Bounds on the spin states of two spin-3/2 ions joined by a ligand at 100°

The cluster has eight orbitals and 10 electrons, with model parameters in eV:
- ions A and B: orbitals d₁, d₂ and d₃ at ε = −17; U = 8, J = 1
- ligand L: orbitals x and y at ε = −6; U = 4, J = 1.2
Each atom has Σ εᵢnᵢ + U Σ nᵢ↑nᵢ↓, plus Kanamori's (U − 5J/2)nᵢnⱼ − 2J Sᵢ·Sⱼ + J(c†ᵢ↑c†ᵢ↓cⱼ↓cⱼ↑ + h.c.) for each pair of its orbitals. The hopping −t Σσ (c†ᵢσ cⱼσ + h.c.) has t = 0.46 for A(d₁)–L(x); t = −0.46 for B(d₁)–L(x); t = 0.39 for A(d₁)–L(y) and B(d₁)–L(y).

E(S) is this finite model's lowest energy with total spin S, measured from −84 eV, the rounded minimum without hopping. Which spin is lowest, and how much of the Hilbert space does a proof need?

Bounds are rounded outwards (lower ones down, upper ones up, after a tiny safety margin that can shift even round values). Differences and percentages come from the printed numbers, and those marked ≤ are rounded up.

Write n(s) for an atom with n electrons and spin s. The atomic multiplets used below are
- A and B: 2(1) at −29; 2(0) at −27; 3(3/2) at −36; 3(1/2) at −33; 4(1) at −33; 4(0) at −31
- L: 2(1) at −11.6; 2(0) at −9.2 and −6.8; 3(1/2) at −12; 4(0) at −12

Sort the states of spin S into classes by the multiplet on each atom, merging classes that differ by a symmetry of the bond pattern. If a state's parts have lengths xₖ, then ⟨H⟩ ≥ Σ fₖxₖ² − 2Σ τₖₗxₖxₗ, where fₖ is class k's atomic energy and τₖₗ, for l < k, is the norm of the hopping between two classes. So this comparison matrix's lowest eigenvalue bounds E(S) from below. H also conserves the parity of the electron count in each of {A(d₁), L(x), L(y), B(d₁)}, A(d₂), A(d₃), B(d₂) and B(d₃), so each parity sector can have its own matrix, and E(S) is at least the least of their bounds. Numerically a lowest state lies in (even, odd, odd, odd, odd) for S = 0 and 3. There the matrix has 13 classes for S = 0 and three classes for S = 3.

class | A L B | f | τ to earlier rows, S = 0 | τ to earlier rows, S = 3 | x² at the bound, S = 3 | true weight
1 | 3(3/2) 4(0) 3(3/2) | 0 | – | – | 0.930 | 0.930
2 | 4(1) 3(1/2) 3(3/2) | 3 | 0.853 to 1 | 0.853 to 1 | 0.069 | 0.069
3 | 3(1/2) 4(0) 3(1/2) | 6 | – | no such state | – | –
4 | 4(1) 3(1/2) 3(1/2) | 6 | 0.853 to 3 | no such state | – | –
5 | 4(1) 2(1) 4(1) | 6.4 | 0.492 to 2, 0.696 to 4 | 0.853 to 2 | 0.001 | 0.001
6 | 4(0) 3(1/2) 3(1/2) | 8 | 0.853 to 3 | no such state | – | –
7 | 4(1) 2(1) 4(0) | 8.4 | 0.603 to 4, 0.603 to 6 | no such state | – | –
8 | 4(1) 2(0) 4(1) | 8.8 | 0.696 to 2, 0.492 to 4 | no such state | – | –
9 | 4(1) 4(0) 2(1) | 10 | 0.696 to 2, 0.492 to 4 | no such state | – | –
10 | 4(1) 2(0) 4(1) | 11.2 | 0.696 to 2, 0.492 to 4 | no such state | – | –
11 | 4(0) 2(0) 4(0) | 12.8 | 0.853 to 6 | no such state | – | –
12 | 4(0) 4(0) 2(0) | 14 | 0.853 to 6 | no such state | – | –
13 | 4(0) 2(0) 4(0) | 15.2 | 0.853 to 6 | no such state | – | –

With their entries unrounded, the matrices' lowest eigenvalues are at least −0.238159 and −0.232900. Next, keep all states below a cut in f. Alone they give an upper bound. Keeping their coupling to the rest, whose own block is replaced by floors from its comparison matrix, gives a lower bound. For S = 3 the cuts keep 1, 13, 22 and 28 of 28 states. The last row is a verified diagonalization, and the others took 17 s in all.

method | E(0) | E(1) | E(2) | E(3)
classes by charge alone | ≥ −0.46631 | ≥ −0.46631 | ≥ −0.35666 | ≥ −0.23509
classes by multiplet | ≥ −0.24078 | ≥ −0.26185 | ≥ −0.26301 | ≥ −0.23509
classes by multiplet and parity | ≥ −0.23816 | ≥ −0.25047 | ≥ −0.25176 | ≥ −0.23290
cut at 1 eV | [−0.239, 0.001] | [−0.251, 0.001] | [−0.252, 0.001] | [−0.233, 0.001]
cut at 6 eV | [−0.23588, −0.22551] | [−0.23626, −0.22551] | [−0.23244, −0.22551] | [−0.23271, −0.22551]
cut at 10 eV | [−0.23167, −0.23149] | [−0.23184, −0.23169] | [−0.23219, −0.23209] | [−0.23271, −0.23270]
cut at 16 eV | [−0.23167, −0.23166] | [−0.23184, −0.23183] | [−0.23219, −0.23218] | [−0.23271, −0.23270]
all states | [−0.231665, −0.231664] | [−0.231838, −0.231837] | [−0.232185, −0.232184] | [−0.232704, −0.232703]

For S = 3 the multiplet bound in the sector shown misses the last row's upper end by 0.000197 eV, or 0.085% of |E(3)|, which measures the gain from hopping. Making the true state's couplings between classes all negative changes nothing, so the slack comes from its parts not attaining the norms and floors. The ground state is a septet, and the quintet is 0.518 to 0.520 meV higher. Given its upper bound, the rows down to the cut at 10 eV already exclude the other spins shown. Comparing the bounds by multiplet and parity with each other would wrongly favour S = 2. Successive intervals from S = 0 are in the ratio 1 : 2.01 : 3.00, where a Heisenberg coupling gives 1 : 2 : 3 and pure double exchange gives equal ones.

With every hopping scaled, the bound by multiplet and parity and a numerical eigenvector give these brackets.

factor | E(0) | E(1) | E(2) | E(3) | width/|E(3)|
0.25 | [−0.01514, −0.01510] | [−0.01519, −0.01510] | [−0.01520, −0.01511] | [−0.01512, −0.01511] | ≤0.07%
0.5 | [−0.06034, −0.05988] | [−0.0612, −0.0599] | [−0.0613, −0.0599] | [−0.05999, −0.05996] | ≤0.06%
1.5 | [−0.526, −0.496] | [−0.585, −0.497] | [−0.589, −0.498] | [−0.50139, −0.50060] | 0.16%
2 | [−0.914, −0.833] | [−1.083, −0.835] | [−1.085, −0.838] | [−0.8450, −0.8431] | 0.23%